Concavity in a coupling for hard-core bosons on a graph of six sites and seven bonds

The bonds ⟨ij⟩ are 1–2, 1–3, 2–4, 3–5, 4–5, 4–6, 5–6. N bosons, at most one to a site, have H = Σ [V nᵢnⱼ − t(bᵢ†bⱼ + bⱼ†bᵢ)]. Bound the lowest eigenvalue E(V) over the whole range given, and at its midpoint the ground-state mean O of dH/dV, which is Σ nᵢnⱼ.
  (a) N = 4; t = 3; −7 ≤ V ≤ −1
  (b) N = 4; t = 2; −2 ≤ V ≤ 0
  (c) N = 4; t = 1; 2 ≤ V ≤ 4

Bounds are rounded outwards (lower ones down, upper ones up). Percentages come from the rounded numbers as printed.

(a) No off-diagonal element is positive, so by Perron–Frobenius some ground state is nonnegative and has every symmetry. Up to the site permutation (2 3)(4 5), the amplitudes (with their weights) are ψ₁ on 111100 (2), ψ₂ on 111001 (1), ψ₃ on 110110 (2), ψ₄ on 110101 (2), ψ₅ on 110011 (2), ψ₆ on 100111 (1), ψ₇ on 011110 (1), ψ₈ on 011101 (2), ψ₉ on 010111 (2). The weight w counts the configurations that share an amplitude. H is symmetric for the squared norm Σ wψ², and ⟨H⟩ = Σ wψ(Hψ)/Σ wψ². On the amplitudes, H acts as
  (Hψ)₁ = (−3 + 3V)ψ₁ − 3ψ₂ − 3ψ₃
  (Hψ)₂ = −6ψ₁ + 2Vψ₂ − 6ψ₅
  (Hψ)₃ = −3ψ₁ + 3Vψ₃ − 3ψ₄ − 3ψ₅ − 3ψ₇
  (Hψ)₄ = −3ψ₃ + 3Vψ₄ − 3ψ₅ − 3ψ₈
  (Hψ)₅ = −3ψ₂ − 3ψ₃ − 3ψ₄ + 2Vψ₅ − 3ψ₆ − 3ψ₈
  (Hψ)₆ = −6ψ₅ + 3Vψ₆ − 6ψ₉
  (Hψ)₇ = −6ψ₃ + 3Vψ₇ − 6ψ₈
  (Hψ)₈ = −3ψ₄ − 3ψ₅ − 3ψ₇ + (−3 + 2V)ψ₈ − 3ψ₉
  (Hψ)₉ = −3ψ₆ − 3ψ₈ + 4Vψ₉

For any positive ψ, the lowest level is a weighted average of the entry-by-entry ratios Hψ/ψ, as the overlap of ψ with that nonnegative ground state shows. So the least ratio is a lower bound (Barta). Barta's bound at the two ends:
  at V = −7, ψ = (13, 11, 21, 18, 19, 39, 25, 23, 50) gives Hψ = (−408, −346, −666, −567, −602, −1233, −789, −727, −1586) and E ≥ −31.72
  at V = −1, ψ = (27, 36, 41, 36, 48, 38, 47, 49, 25) gives Hψ = (−393, −522, −597, −522, −696, −552, −681, −713, −361) and E ≥ −597/41 ≥ −14.57
A minimum of linear functions is concave, so in between E lies above the chord through these bounds: E ≥ −11.714 + 2.858V, with its left end kept and its slope rounded down.

The trial state (8, 8, 12, 10, 11, 13, 14, 12, 11) gives
  E ≤ [−1344 − 912 − 3096 − 2100 − 3630 − 1716 − 2016 − 4176 − 1650 + (384 + 128 + 864 + 600 + 484 + 507 + 588 + 576 + 968)V]/(128 + 64 + 288 + 200 + 242 + 169 + 196 + 288 + 242) = (−20640 + 5099V)/1817,
so −23.146 ≤ E(−4) ≤ −22.58. The midpoint's ground state is a trial state at both ends, so E(midpoint ± s) ≤ E(midpoint) ± sO. Thus (−14.57 + 22.58)/3 ≤ O ≤ (−22.58 + 31.72)/3, or 2.670 ≤ O ≤ 3.047. Numerically (uncertified) E(−4) ≈ −22.589 and O ≈ 2.809, so the range is 13% of |O|.

(b) Now
  (Hψ)₁ = (−2 + 3V)ψ₁ − 2ψ₂ − 2ψ₃
  (Hψ)₂ = −4ψ₁ + 2Vψ₂ − 4ψ₅
  (Hψ)₃ = −2ψ₁ + 3Vψ₃ − 2ψ₄ − 2ψ₅ − 2ψ₇
  (Hψ)₄ = −2ψ₃ + 3Vψ₄ − 2ψ₅ − 2ψ₈
  (Hψ)₅ = −2ψ₂ − 2ψ₃ − 2ψ₄ + 2Vψ₅ − 2ψ₆ − 2ψ₈
  (Hψ)₆ = −4ψ₅ + 3Vψ₆ − 4ψ₉
  (Hψ)₇ = −4ψ₃ + 3Vψ₇ − 4ψ₈
  (Hψ)₈ = −2ψ₄ − 2ψ₅ − 2ψ₇ + (−2 + 2V)ψ₈ − 2ψ₉
  (Hψ)₉ = −2ψ₆ − 2ψ₈ + 4Vψ₉

Barta's bound at the two ends:
  at V = −2, ψ = (32, 35, 49, 41, 48, 47, 55, 50, 37) gives Hψ = (−424, −460, −646, −540, −636, −622, −726, −662, −490) and E ≥ −53/4 = −13.25
  at V = 0, ψ = (19, 28, 29, 26, 37, 27, 34, 38, 17) gives Hψ = (−152, −224, −232, −208, −296, −216, −268, −304, −130) and E ≥ −8
The chord gives E ≥ −8 + 2.625V.

The trial state (7, 9, 11, 9, 12, 10, 12, 12, 7) gives
  E ≤ [−756 − 684 − 1760 − 1260 − 2448 − 760 − 1104 − 2496 − 616 + (294 + 162 + 726 + 486 + 576 + 300 + 432 + 576 + 392)V]/(98 + 81 + 242 + 162 + 288 + 100 + 144 + 288 + 98) = (−11884 + 3944V)/1501,
so −10.625 ≤ E(−1) ≤ −10.54. The ends then give (−8 + 10.54) ≤ O ≤ (−10.54 + 13.25), or 2.540 ≤ O ≤ 2.710. Numerically E(−1) ≈ −10.548 and O ≈ 2.619, so the range is 6.5% of |O|.

(c) Now
  (Hψ)₁ = (−1 + 3V)ψ₁ − ψ₂ − ψ₃
  (Hψ)₂ = −2ψ₁ + 2Vψ₂ − 2ψ₅
  (Hψ)₃ = −ψ₁ + 3Vψ₃ − ψ₄ − ψ₅ − ψ₇
  (Hψ)₄ = −ψ₃ + 3Vψ₄ − ψ₅ − ψ₈
  (Hψ)₅ = −ψ₂ − ψ₃ − ψ₄ + 2Vψ₅ − ψ₆ − ψ₈
  (Hψ)₆ = −2ψ₅ + 3Vψ₆ − 2ψ₉
  (Hψ)₇ = −2ψ₃ + 3Vψ₇ − 2ψ₈
  (Hψ)₈ = −ψ₄ − ψ₅ − ψ₇ + (−1 + 2V)ψ₈ − ψ₉
  (Hψ)₉ = −ψ₆ − ψ₈ + 4Vψ₉

Barta's bound at the two ends:
  at V = 2, ψ = (14, 38, 21, 22, 47, 22, 26, 47, 10) gives Hψ = (11, 30, 17, 17, 38, 18, 20, 36, 11) and E ≥ 36/47 ≥ 0.76
  at V = 4, ψ = (12, 50, 17, 20, 59, 20, 23, 60, 8) gives Hψ = (65, 258, 90, 104, 305, 106, 122, 310, 48) and E ≥ 5.16
The chord gives E ≥ −3.64 + 2.2V.

The trial state (3, 11, 4, 5, 13, 5, 6, 13, 2) gives
  E ≤ [−108 − 352 − 216 − 300 − 988 − 150 − 204 − 1014 − 72 + (54 + 242 + 96 + 150 + 676 + 75 + 108 + 676 + 32)V]/(18 + 121 + 32 + 50 + 338 + 25 + 36 + 338 + 8) = (−3404 + 2109V)/966,
so 2.960 ≤ E(3) ≤ 3.03. The ends then give (5.16 − 3.03) ≤ O ≤ (3.03 − 0.76), or 2.130 ≤ O ≤ 2.270. Numerically E(3) ≈ 3.022 and O ≈ 2.193, so the range is 6.4% of |O|.